Fermions at fillings 2/7, 4/9 and 2/3 of the lowest Landau level, with V₃ = 1, V₅ = 0.5 and V₇ = 0.5

Spin-polarized fermions on the infinite plane are confined to the lowest Landau level, with ν particles per flux quantum. A pair with relative angular momentum m costs Vₘ, with V₃ = 1, V₅ = 0.5 and V₇ = 0.5, and all others zero. We bound e, the least energy per particle, in this projected model.

Bounds are rounded outwards: lower ones down, and upper ones (the trial states' energies) up. Gaps and percentages come from the printed numbers.

The guiding centres Rⱼ have a structure factor s = ⟨|Σⱼ exp(ik·Rⱼ)|²⟩/N ≥ 0, averaged over angles and without the mean density's peak. Write x = k² and [f] = ∫s f exp(−x/2) dx. A particle has on average aₘ = 2ν − 2(−1)ᵐ + [Lₘ] ≥ 0 partners of relative angular momentum m, with Laguerre's Lₘ(x). The statistics make aₘ = 0 for even m. Pairs of holes can't be negative in number either, so aₘ ≥ 8 − 4/ν for odd m. With U = L₃ + 0.5L₅ + 0.5L₇ = 2 − 9x + (37/4)x² − (47/12)x³ + (5/6)x⁴ − (11/120)x⁵ + (7/1440)x⁶ − (1/10080)x⁷, e = ½ΣVₘaₘ = 2ν + 2 + [U]/2. Since s ≥ 0, any W ≤ U has [W] ≤ [U]. A certificate is a W whose moment the constraints bound from below. Interval arithmetic proves each inequality for all x > 0.

Those are the pair constraints. For three-fermion operators O, ⟨O†O + OO†⟩ ≥ 0 gives matrix conditions on the same unknowns. T2 is for a pair with odd m and a hole with angular momentum j about it, up to some m + j. Its diagonal is aₘ/4 + [ψ] ≥ 1, where ψ = 2(i!/(i + l)!) xˡ Lᵢ⁽ˡ⁾(x)² exp(−x/2), i = min(m, j) and l = |m − j|. T1 is for three particles, up to some total angular momentum, and starts with 3a₁ + a₃ ≥ 16 − 16/(3ν).

ν = 2/7. No short certificate was found that gains much.

ν = 4/9. Use T2 for m = 1 and j = 1, with ψ = 2(1 − x)² exp(−x/2). The optimum with pair constraints alone violates it, with a₁/4 + [ψ] = 0.756.
W = −1.894L₀ + 0.53925L₁ − 0.684L₂ − 0.802L₄ − 0.267L₆ + 0.383L₇ − 0.036L₈ + 0.006L₁₀ + 0.004L₁₁ + 2.157ψ = −2.75075 + 3.14175x − 1.976x²/2 − 4.221x³/6 + 8.658x⁴/24 − 7.785x⁵/120 + 4.514x⁶/720 − 2.135x⁷/5040 + 0.894x⁸/40320 − 0.28x⁹/362880 + 0.05x¹⁰/3628800 − 0.004x¹¹/39916800 + 2.157ψ ≤ U

x | 0.5 | 0.7 | 1 | 2 | 4 | 6.3 | 11.9 | 15
U | −0.6278 | −0.9257 | −0.9202 | 0.3651 | 1.086 | 0.9515 | −107 | −272
W | −0.6543 | −0.9269 | −0.9988 | −0.4119 | 0.1628 | 0.9406 | −107 | −277

So [W] = −7.0495 + 5.5015ν + 0.383a₇ + 0.004a₁₁ + 2.157(a₁/4 + [ψ] − 1), and e ≥ 26/9 − 82879/36000 = 21121/36000.

ν = 2/3. Take W = U.

So [W] = −8/3 + (a₃ − 2) + 0.5(a₅ − 2) + 0.5(a₇ − 2), and e ≥ 10/3 − 4/3 = 2.

Upper bounds come from Hartree–Fock states. Uniform occupation gives 2νΣVₘ, and each density wave adds its direct energy less its exchange. Laughlin's 1/p state has aₘ = 0 for m < p, so its energy is at most the largest that the constraints then allow. Each crystal starts as named and is iterated towards self-consistency, which changes its pattern where marked. Two crystals that converged poorly are left out.

State | ν = 2/7 | ν = 4/9 | ν = 2/3
uniform occupation | 1.143 | 1.778 | 2.667
stripes | 0.635 (period 7.1) | 1.192 (period 7.2) | 2.383 (period 7.2)
triangular crystal of 2-particle bubbles | 0.514 | 1.677 | 2.432 (of holes)
triangular crystal of 3-particle bubbles | 0.421 | 1.361 | 2.325 (of holes)
triangular crystal of 4-particle bubbles | 0.569 | 1.256 | 2.350 (of holes)
Laughlin fluid | 2.434 (1/3 with quasiholes) | – | –
domains of Laughlin's 1/3 and 2/3 | – | 2.820 | 3.214
triangular Wigner crystal | – | – | 2.681 (of holes, relaxed to another pattern)

Optimized lower bounds follow, first from the pair constraints up to a given m, and last with one group of them left out.

Constraints | ν = 2/7 | ν = 4/9 | ν = 2/3 | Time
m ≤ 7 | 0 | 0.086 | 2.000 | 0.03 s
m ≤ 11 | 0 | 0.347 | 2.000 | 0.04 s
m ≤ 15 | 0 | 0.350 | 2.000 | 0.04 s
m ≤ 19 | 0 | 0.350 | 2.000 | 0.06 s
pairs and T1 to 15 | 0 | 0.628 | 2.000 | 0.1 s
pairs and T2 to 4 | 0 | 0.628 | 2.069 | 0.1 s
pairs and T2 to 10 | 0.020 | 0.762 | 2.109 | 0.4 s
pairs and T1 to 15 and T2 to 16 | 0.058 | 0.878 | 2.142 | 1.2 s
m ≤ 19 without aₘ ≥ 0 | −1.222 | −0.062 | 1.999 | –
m ≤ 19 without hole pairs | – | – | 1.563 | –

With gaps relative to the best trial energy:
At ν = 2/7, 0.058 ≤ e ≤ 0.421 (86%); T1 and T2 close 14% of the gap that pairs leave.
At ν = 4/9, 0.878 ≤ e ≤ 1.192 (26%); T1 and T2 close 63% of the gap that pairs leave.
At ν = 2/3, 2.142 ≤ e ≤ 2.325 (7.9%); T1 and T2 close 44% of the gap that pairs leave.

The first amplitudes at the relaxations' optima are uncertified, and 0 means under 0.0005. They're left out for ν = 2/7.

m | 1 | 3 | 5 | 7
ν = 4/9: aₘ with pair constraints | 2.47 | 0 | 1.40 | 0
with T1 and T2 | 1.87 | 0.86 | 1.37 | 0.42
in the best trial state | 2.01 | 1.17 | 1.08 | 1.34
ν = 2/3: aₘ with pair constraints | 3.14 | 2.00 | 2.00 | 2.00
with T1 and T2 | 2.71 | 2.13 | 2.31 | 2.00
in the best trial state | 2.75 | 2.30 | 2.23 | 2.47